Density-matrix bounds for singlet HSP as P–S–H bends, (8e, 7o)

The model geometry, chosen for the singlet, is Cs, with these bond lengths in Å: P–S 1.98; S–H 1.38. Angle: H–S–P 107°. From there the angle P–S–H is set to θ = 90°, 105°, 120°, 135°, 150° and 165°. At each point H is the Coulomb Hamiltonian of 8 electrons in the 7 natural orbitals of a ¹A′ CASSCF/cc-pVDZ solution, with 12 inner orbitals (10 a′, 2 a″) kept full. This finite model is defined by its integrals in double precision, and its lower bounds say nothing about the continuum.

Orbitals at 105° (Cs labels; main atomic weights):
1 (a′): σ(P–S); S 3s 59%, P 3p 37%
2 (a′): σ(P–S, S–H); S 3p 68%, P 3p 17%
3 (a′): σ(P–S, S–H); S 3p 51%, H 1s 30%
4 (a″): π(P–S); S 3p 79%, P 3p 20%
5 (a″): π*(P–S); P 3p 64%, S 3p 19%, non-valence 17%
6 (a′): σ*(S–H); H 1s 45%, S 3p 43%
7 (a′): σ*(P–S); P 3p 39%, S 3p 23%, non-valence 15%

E(θ) is H's lowest singlet eigenvalue, in millihartree (mEh) from −738.795 hartree. The correlation energy will mean its depth below the restricted Hartree–Fock solution of H that is reached from Φ, the closed-shell determinant of these orbitals with most weight in that state. How do the lower bounds hold up along this path, and do MP2 or coupled cluster fall below them?

Energy bounds are rounded outwards (lower ones down, upper ones up), and MP2, CCSD and CCSD(T) energies towards E. The bounds' gaps, and the percentages that follow, come from the printed numbers.

⟨H⟩ is linear in the one- and two-electron density matrices (the moments), so its minimum under conditions that every state obeys is a lower bound, here certified in interval arithmetic. The minimizing moments are called the optimum. With annihilators a, occupations n = a†a and their total N, ⟨B†B⟩ ≥ 0 for any linear combination B of monomials aa (D), a†a† (Q) or a†a (G). For aaa (T1) or a†aa (T2), the three-electron terms cancel in ⟨B†B + BB†⟩ ≥ 0. The moments are spin-invariant, and obey the sum rules ⟨X(N − 8)⟩ = ⟨XS_z⟩ = 0 for X = 1 or a†a.

Full CI gives the trial state Ψ (¹A′), which is numerically exact, so the gaps below are the lower bounds' own slack.
θ | natural occupations | weight of Φ | correlation energy | E ≤
90° | 2.00 1.97 1.97 1.96 0.04 0.04 0.02 | 0.95 | 59.2 | −52.356
105° | 1.99 1.97 1.97 1.96 0.04 0.03 0.03 | 0.95 | 58.6 | −59.320
120° | 1.98 1.97 1.97 1.95 0.06 0.04 0.03 | 0.94 | 61.8 | −54.833
135° | 1.98 1.97 1.96 1.94 0.07 0.05 0.03 | 0.93 | 65.5 | −38.451
150° | 1.98 1.97 1.95 1.94 0.08 0.06 0.02 | 0.93 | 68.9 | −12.100
165° | 1.98 1.98 1.95 1.94 0.08 0.06 0.02 | 0.92 | 69.5 | 20.428

Lower bounds, with each gap as a share of the correlation energy:
θ | DQ | DQG | DQG+T1 | DQG+T1+T2
90° | −230.3 (301%) | −59.28 (12%) | −54.80 (4.1%) | −52.531 (0.30%)
105° | −225.7 (284%) | −66.42 (12%) | −61.81 (4.2%) | −59.514 (0.33%)
120° | −316 (423%) | −62.66 (13%) | −57.77 (4.8%) | −55.078 (0.40%)
135° | −341 (462%) | −47.06 (13%) | −42.03 (5.5%) | −38.760 (0.47%)
150° | −334 (467%) | −21.49 (14%) | −16.22 (6.0%) | −12.471 (0.54%)
165° | −281 (434%) | 10.16 (15%) | 16.24 (6.0%) | 20.041 (0.56%)
mean seconds | 0.2 | 0.3 | 0.7 | 3.6

Next is the DQG optimum, uncertified. An eigenvalue is the least value of a condition's mean square over B with coefficients of norm 1 (– if above −10⁻⁵).
θ | DQG gap | largest difference from Ψ's occupations | T1 eigenvalue | T2 eigenvalue | gap closed by T1
90° | 6.924 | 0.0091 | −0.0056 | −0.0082 | 65%
105° | 7.10 | 0.012 | −0.0059 | −0.0097 | 65%
120° | 7.827 | 0.021 | −0.0070 | −0.012 | 62%
135° | 8.609 | 0.024 | −0.0076 | −0.012 | 58%
150° | 9.39 | 0.026 | −0.0096 | −0.013 | 56%
165° | 10.268 | 0.019 | −0.011 | −0.014 | 59%

At 105°, Ψ has the leading weights |2222000⟩ 0.950, |2220200⟩ 0.012, |2202020⟩ 0.0053 (digits are occupations of that point's natural orbitals, in order). The DQG optimum violates T2, for example on orbitals 3 [σ(P–S, S–H)], 4 [π(P–S)], 5 [π*(P–S)], 6 [σ*(S–H)] and 7 [σ*(P–S)]. Take B₁ = a†₅↓a₇↑a₆↓ and B₂ = a†₄↓a₆↓a₃↑ (braces are anticommutators).
rounded mean of | Ψ | DQG
{B₁†, B₁} = (1−n₅↓)n₆↓n₇↑ + n₅↓(1−n₆↓)(1−n₇↑) = n₅↓ − n₅↓n₆↓ − n₅↓n₇↑ + n₆↓n₇↑ | 0.0198 | 0.0218
{B₂†, B₂} = n₃↑(1−n₄↓)n₆↓ + (1−n₃↑)n₄↓(1−n₆↓) | 0.0047 | −0.0002
{B₁†, B₂} = −[n₆↓ + (1−n₆↓)]a†₄↓a†₇↑a₅↓a₃↑ = −a†₄↓a†₇↑a₅↓a₃↑ | 0.0058 | 0.0071
The last column's −0.0002 for B₂ is already impossible, and the cross term makes it worse. For B = B₁ − 2B₂, ⟨B†B + BB†⟩ = 0.0218 − 4×0.0002 − 4×0.0071 = −0.0074, against 0.0154 in Ψ. Alone, this 2×2 block gives E ≥ −66.33, closing 1.3% of the gap.

That optimum also violates T1, for example on orbitals 1 [σ(P–S)], 2 [σ(P–S, S–H)], 4 [π(P–S)] and 5 [π*(P–S)]. Take B₁ = a₅↑a₄↑a₁↑ and B₂ = a₅↑a₄↑a₂↑.
rounded mean of | Ψ | DQG
{B₁†, B₁} = n₁↑n₄↑n₅↑ + (1−n₁↑)(1−n₄↑)(1−n₅↑) = 1 − n₁↑ − n₄↑ − n₅↑ + n₁↑n₄↑ + n₁↑n₅↑ + n₄↑n₅↑ | 0.0013 | 0.0023
{B₂†, B₂} = n₂↑n₄↑n₅↑ + (1−n₂↑)(1−n₄↑)(1−n₅↑) | 0.0016 | 0.0002
{B₁†, B₂} = [n₄↑n₅↑ − (1−n₄↑)(1−n₅↑)]a†₁↑a₂↑ = −(1 − n₄↑ − n₅↑)a†₁↑a₂↑ | −0.0006 | −0.0020
In the last column the cross term's size exceeds the Cauchy–Schwarz limit √(0.0023×0.0002) = 0.0007. For B = B₁ + B₂, ⟨B†B + BB†⟩ = 0.0023 + 0.0002 − 2×0.0020 = −0.0015, against 0.0017 in Ψ. Alone, this 2×2 block gives E ≥ −66.38, closing 0.6% of the gap.

At 165°, where the DQG gap is largest in mEh, Ψ has the leading weights |2222000⟩ 0.923, |2220200⟩ 0.018, |2202020⟩ 0.011. The DQG optimum violates T1, for example on orbitals 1 [σ(P–S)], 2, 3 [mixed] and 7 [σ*(P–S, S–H)]. Take B₁ = a₇↑a₃↑a₂↓ and B₂ = a₇↑a₂↓a₁↑.
rounded mean of | Ψ | DQG
{B₁†, B₁} = n₂↓n₃↑n₇↑ + (1−n₂↓)(1−n₃↑)(1−n₇↑) = 1 − n₂↓ − n₃↑ − n₇↑ + n₂↓n₃↑ + n₂↓n₇↑ + n₃↑n₇↑ | 0.0060 | 0.0050
{B₂†, B₂} = n₁↑n₂↓n₇↑ + (1−n₁↑)(1−n₂↓)(1−n₇↑) | 0.0036 | 0.0017
{B₁†, B₂} = −[n₂↓n₇↑ − (1−n₂↓)(1−n₇↑)]a†₃↑a₁↑ = (1 − n₂↓ − n₇↑)a†₃↑a₁↑ | 0.0027 | 0.0050
In the last column the cross term's size exceeds the Cauchy–Schwarz limit √(0.0050×0.0017) = 0.0029. For B = B₁ − B₂, ⟨B†B + BB†⟩ = 0.0050 + 0.0017 − 2×0.0050 = −0.0033, against 0.0042 in Ψ. Alone, this 2×2 block gives E ≥ 10.24, closing 0.8% of the gap.

That optimum also violates T2, for example on orbitals 2 [mixed], 4 [π(P–S)], 5 [π*(P–S)] and 6 [σ*(P–S, S–H)]. Take B₁ = a†₆↓a₅↑a₂↑ and B₂ = a†₅↓a₅↑a₄↑.
rounded mean of | Ψ | DQG
{B₁†, B₁} = n₂↑n₅↑(1−n₆↓) + (1−n₂↑)(1−n₅↑)n₆↓ = n₆↓ + n₂↑n₅↑ − n₂↑n₆↓ − n₅↑n₆↓ | 0.0346 | 0.0334
{B₂†, B₂} = n₄↑n₅↑(1−n₅↓) + (1−n₄↑)(1−n₅↑)n₅↓ | 0.0023 | 0.0006
{B₁†, B₂} = −[n₅↑ + (1−n₅↑)]a†₂↑a†₅↓a₆↓a₄↑ = −a†₂↑a†₅↓a₆↓a₄↑ | 0.0049 | 0.0097
In the last column the cross term's size exceeds the Cauchy–Schwarz limit √(0.0334×0.0006) = 0.0045. For B = B₁ − 3B₂, ⟨B†B + BB†⟩ = 0.0334 + 9×0.0006 − 6×0.0097 = −0.0194, against 0.0259 in Ψ. Alone, this 2×2 block gives E ≥ 10.20, closing 0.4% of the gap.

MP2, CCSD (iterated from the CISD amplitudes) and CCSD(T) are floating-point values for the same H, on the restricted Hartree–Fock solution that Φ relaxes to.
θ | HOMO–LUMO gap (hartree) | MP2 | CCSD | CCSD(T)
90° | 0.61 | −39.0 | −51.82 | −52.158
105° | 0.56 | −44.6 | −58.65 | −59.09
120° | 0.43 | −38.7 | −53.60 | −54.49
135° | 0.41 | −20.8 | −36.87 | −38.04
150° | 0.40 | 7.3 | −10.20 | −11.62
165° | 0.45 | 41.1 | 22.5 | 20.99
All the values shown lie above the upper bounds, and so above E.

One point's lower bound and another's upper bound enclose E(165°) − E(105°), which the trial energies put at 79.748.
conditions | at least | at most | width over that
DQG | 10.16 − (−59.320) = 69.48 | 20.428 − (−66.42) = 86.848 | 22%
DQG+T1 | 16.24 − (−59.320) = 75.56 | 20.428 − (−61.81) = 82.238 | 8.4%
DQG+T1+T2 | 20.041 − (−59.320) = 79.361 | 20.428 − (−59.514) = 79.942 | 0.73%
DQG+T1 proves that 105° is the lowest of these points in this orbital space, whereas DQG cannot rule out 120°.